The best order of 4 unequal inverse-square repellers in a linear harmonic trap

4 classical particles move on the x axis: 1 of kind A (charge q = 2, trap energy x²), 1 of kind B (charge q = 3, trap energy 1.5x²) and 2 of kind C (charge q = 6, trap energy 3x²). A pair at distance r adds qq′/r². Find the order in the ground state, and enclose its energy E₀.

Bounds, including the cost of other orders, are rounded outwards (lower ones down, upper ones up), and the closest rival's energy down and its slack up. Percentages come from the printed bounds.

Clusters first. Write each trap energy as kx²/2. The k total 17, so Lagrange's identity bounds the trap energy below by Σ_pairs kk′r²/34, and each pair can be minimized alone.
pair | number | energy | best r | minimum
AB | 1 | (3/17)r² + 6/r² | 2.415 | 2.0580
AC | 2 | (6/17)r² + 12/r² | 2.415 | 4.1160
BC | 2 | (9/17)r² + 18/r² | 2.415 | 6.1739
CC | 1 | (18/17)r² + 36/r² | 2.415 | 12.3479
So E₀ ≥ 34.98. The sum of a triple's three such pair energies has the minimum (certified as below) ACB 14.133 (×2), ACC 23.791 (×1), BCC 29.314 (×1). Each pair lies in 2 triples, and dividing the total by 2 gives E₀ ≥ 40.68.

In a fixed order each pair energy is convex in x′ − x, so it lies above its tangent at trial positions, a constant force 2qq′/r³. The particles then decouple. With G the net force on one from the others, minimizing kx²/2 − Gx gives E ≥ E_trial − Σ (kx − G)²/(2k) for that whole order. Take ACCB at −2.8, −1.1, 0.8, 2.5. For each later particle, a row gives the distance, the pair energy and the force on that particle.
A₁ | 1.7, 4.152, 4.885 | 3.6, 0.926, 0.514 | 5.3, 0.214, 0.081
C₂ | 1.9, 9.972, 10.497 | 3.6, 1.389, 0.772
C₃ | 1.7, 6.228, 7.327
particle | G | kx | slack
A₁ | −5.48 | −5.6 | 0.00360
C₂ | −6.384 | −6.6 | 0.00389
C₃ | 3.684 | 4.8 | 0.104
B₄ | 8.18 | 7.5 | 0.0771
The rows' pair energies sum to 5.292 + 11.361 + 6.228, and the trap adds 22.765. The minimum for ACCB is therefore in [45.45, 45.65].

trial for ACCB | lower | upper | gap/E₀
equal spacing 1.8 from −2.9, matched to the equilibrium | 44.4 | 45.8 | 3.1%
equilibrium rounded to 0.1 | 45.45 | 45.65 | 0.44%
equilibrium rounded to 0.01 | 45.6187 | 45.6256 | 0.015%
equilibrium rounded to 0.001 | 45.624627 | 45.624644 | 3.7×10⁻⁵%
Measured from the final upper bound, the cluster bounds leave 23% and 11%.

The closest rival, ABCC, taken at −2.99, −1.64, −0.05, 1.87, has the unbalanced forces −0.051, 0.009, 0.028, −0.006, so it can't go below its energy less its slack, 47.007 − 0.001 = 47.006. Certifying all 6 orders (up to reflection) at their equilibria, in interval arithmetic, took under 0.01 s.
rank | order | spacings | E, at least
1 | ACCB | 1.69, 1.88, 1.75 | 45.624640
2 | ABCC | 1.35, 1.59, 1.92 | 47.00
3 | ACBC | 1.67, 1.54, 1.58 | 47.69
4 | BACC | 1.26, 1.43, 1.91 | 47.76
5 | BCAC | 1.73, 1.39, 1.43 | 48.19
6 | CABC | 1.40, 1.11, 1.55 | 50.68
The first equilibrium's energy is at most 45.624641. So 45.624640 ≤ E₀ ≤ 45.624641, and the ground state is ACCB. Any inequivalent order costs at least 1.3 more, about 2.8% of E₀.